Ground-state bootstrap of an anharmonic well in a magnetic field

A spinless particle of unit mass and charge moves in ℝ², with ħ = 1, in a uniform field B = 0.5 across the plane. H = ½(p − A)² + V, with A = ½B(−y, x) and
  V = (x² + y²) + 0.5(x² + y²)² + x²y² + 0.5x.
Bound the ground energy E₀ on both sides.

Bounds, including those on V and trial energies, are rounded outwards (lower ones down, upper ones up). Widths and growth factors come from the printed numbers, and keep two significant digits.

Expanded,
  H = 0.5p_x² + 0.5p_y² − 0.25xp_y + 0.25yp_x + 0.5x⁴ + 2x²y² + 0.5y⁴ + 1.03125x² + 1.03125y² + 0.5x.
Means are averaged over the symmetry y → −y with complex conjugation. The equations of motion are
  i[H, x] = p_x + 0.25y
  i[H, y] = p_y − 0.25x
  i[H, p_x] = 0.25p_y − 2x³ − 4xy² − 2.0625x − 0.5
  i[H, p_y] = −0.25p_x − 4x²y − 2y³ − 2.0625y
and stationarity gives
  O = y: ⟨p_y⟩ − 0.25⟨x⟩ = 0
  O = p_x: (4⟨p_y⟩ − 32⟨x³⟩ − 64⟨xy²⟩ − 33⟨x⟩ − 8)/16 = 0
  O = xy: ⟨xp_y⟩ + ⟨yp_x⟩ − 0.25⟨x²⟩ + 0.25⟨y²⟩ = 0
  O = xp_x: (16⟨p_x²⟩ + 4⟨xp_y⟩ + 4⟨yp_x⟩ − 32⟨x⁴⟩ − 64⟨x²y²⟩ − 33⟨x²⟩ − 8⟨x⟩)/16 = 0
  O = yp_y: (16⟨p_y²⟩ − 4⟨xp_y⟩ − 4⟨yp_x⟩ − 64⟨x²y²⟩ − 32⟨y⁴⟩ − 33⟨y²⟩)/16 = 0
No operator lowers the ground energy, so ⟨O†[H, O]⟩ ≥ 0:
  O = x − iy: −⟨xp_y⟩ + ⟨yp_x⟩ + 0.25⟨x²⟩ + 0.25⟨y²⟩ + 1 ≥ 0
  O = p_x + ip_y: (−4⟨p_x²⟩ − 4⟨p_y²⟩ + 32⟨x³p_y⟩ − 64⟨x²yp_x⟩ + 64⟨xy²p_y⟩ − 32⟨y³p_x⟩ + 33⟨xp_y⟩ − 33⟨yp_x⟩ + 8⟨p_y⟩ + 80⟨x²⟩ + 80⟨y²⟩ + 33)/16 ≥ 0
  O = p_x − ip_y: (4⟨p_x²⟩ + 4⟨p_y²⟩ − 32⟨x³p_y⟩ + 64⟨x²yp_x⟩ − 64⟨xy²p_y⟩ + 32⟨y³p_x⟩ − 33⟨xp_y⟩ + 33⟨yp_x⟩ − 8⟨p_y⟩ + 80⟨x²⟩ + 80⟨y²⟩ + 33)/16 ≥ 0
  O = p_x − ix: (−32⟨p_x²⟩ + 8⟨xp_y⟩ − 8⟨yp_x⟩ − 64⟨x⁴⟩ − 128⟨x²y²⟩ + 30⟨x²⟩ + 64⟨y²⟩ − 16⟨x⟩ + 49)/32 ≥ 0
  O = p_y − iy: (−32⟨p_y²⟩ + 8⟨xp_y⟩ − 8⟨yp_x⟩ − 128⟨x²y²⟩ − 64⟨y⁴⟩ + 64⟨x²⟩ + 30⟨y²⟩ + 49)/32 ≥ 0
Products of x and p are Weyl-ordered.

The lowest Landau level and V ≥ −0.061, which a sum of squares proves, give E₀ ≥ 0.189. With mixed moments, H equals 1.58 + v†Gv, where the positive pivots of G's Gaussian elimination show that it is a sum of squares:
  v = (p_y, ip_x, y², ixy, x², iy, x, 1), G = [0.5, −0.07, 0, 0.058, 0, −0.888, −0.125, 0; −0.07, 0.5, −0.058, 0, −0.058, 0.125, 0.885, 0.123; 0, −0.058, 0.5, −0.001, 0.49, 0, −0.002, −0.282; 0.058, 0, −0.001, 1.02, −0.001, 0.002, 0, 0.002; 0, −0.058, 0.49, −0.001, 0.5, 0, 0, −0.282; −0.888, 0.125, 0, 0.002, 0, 1.59525, 0.224, 0; −0.125, 0.885, −0.002, 0, 0, 0.224, 1.59525, 0.163; 0, 0.123, −0.282, 0.002, −0.282, 0, 0.163, 0.193], pivots ≈ 0.50, 0.49, 0.49, 1.0, 0.020, 0.0073, 0.0074, 0.015
So E₀ ≥ 1.58.

By themselves, squares O†O with O above weight 2 add nothing, since their leading terms can't cancel. They count in the rows that impose both ⟨O†O⟩ ≥ 0 and ⟨O†[H, O]⟩ ≥ 0. The weights are 1 for x and y and 2 for each momentum. The table has the least and greatest ⟨H⟩ that the constraints allow, for all O up to a weight, from exactly checked semidefinite duals. The width between them is relative to E₀ − min V ≈ 1.85.

constraints | free moments | lower | upper | width | seconds
squares only | 16 | 1.60 | none | — | 0.02
both, weight 2 | 13 | 1.60 | 2.08 | 0.26 | 0.03
both, weight 3 | 27 | 1.78574 | 1.800 | 0.0077 | 0.07
both, weight 4 | 43 | 1.7866574 | 1.78677 | 6.1×10⁻⁵ | 0.4
both, weight 5 | 70 | 1.78665999 | 1.78666004 | 2.7×10⁻⁸ | 2

A trial state with 46 oscillator states a mode gives E₀ ≤ 1.78666000. With constraints left out at weight 3, each bound's distance from the opposite end of the best interval, [1.78665999, 1.78666000], grows by the factor in brackets:

restriction | lower | upper
momenta appear in no product | 1.7828 (×4.2) | 2.08 (×22)
no O above weight 2 mixes variables | 1.725 (×67) | 1.885 (×7.4)
⟨O†[H, O]⟩ ≥ 0 only to weight 2, stationarity kept | 1.60 (×200) | 2.08 (×22)
⟨O†O⟩ only to weight 2 | 1.60 (×200) | 2.08 (×22)

With ⟨H⟩ at most the trial state's energy, the constraints bound other means, beside uncertified values.

mean of | certified at weight 3 | an optimum with squares only
L = xp_y − yp_x | [0.0030, 0.0044] | 0.0027
x² + y² | [0.4927, 0.4945] | 0.57
x | [−0.1203, −0.1159] | −0.10
x² − y² | [0.0119, 0.0150] | 0.0099
(x² + y²)² | [0.4592, 0.4632] | 0.33

The trial states (x + iy)ᵐ exp(−(x² + y²)/4v) have energies
  m = 0: 0.25/v + 2.0625v + 5v² ≤ 1.825 at v = 0.24
  m = 1: 0.5/v − 0.25 + 4.125v + 15v² ≤ 3.657 at v = 0.22
At B = 0, weight 3 and a trial state put the ground energy in [1.77071, 1.77166], so the diamagnetic shift is in [0.014999, 0.015950]. In other fields, at weight 3:

B | E₀ | ⟨xp_y − yp_x⟩
0.25 | [1.774, 1.788] | [−0.0016, 0.0058]
0.75 | [1.804, 1.818] | [0.0026, 0.0099]
1 | [1.830, 1.843] | [0.0048, 0.0119]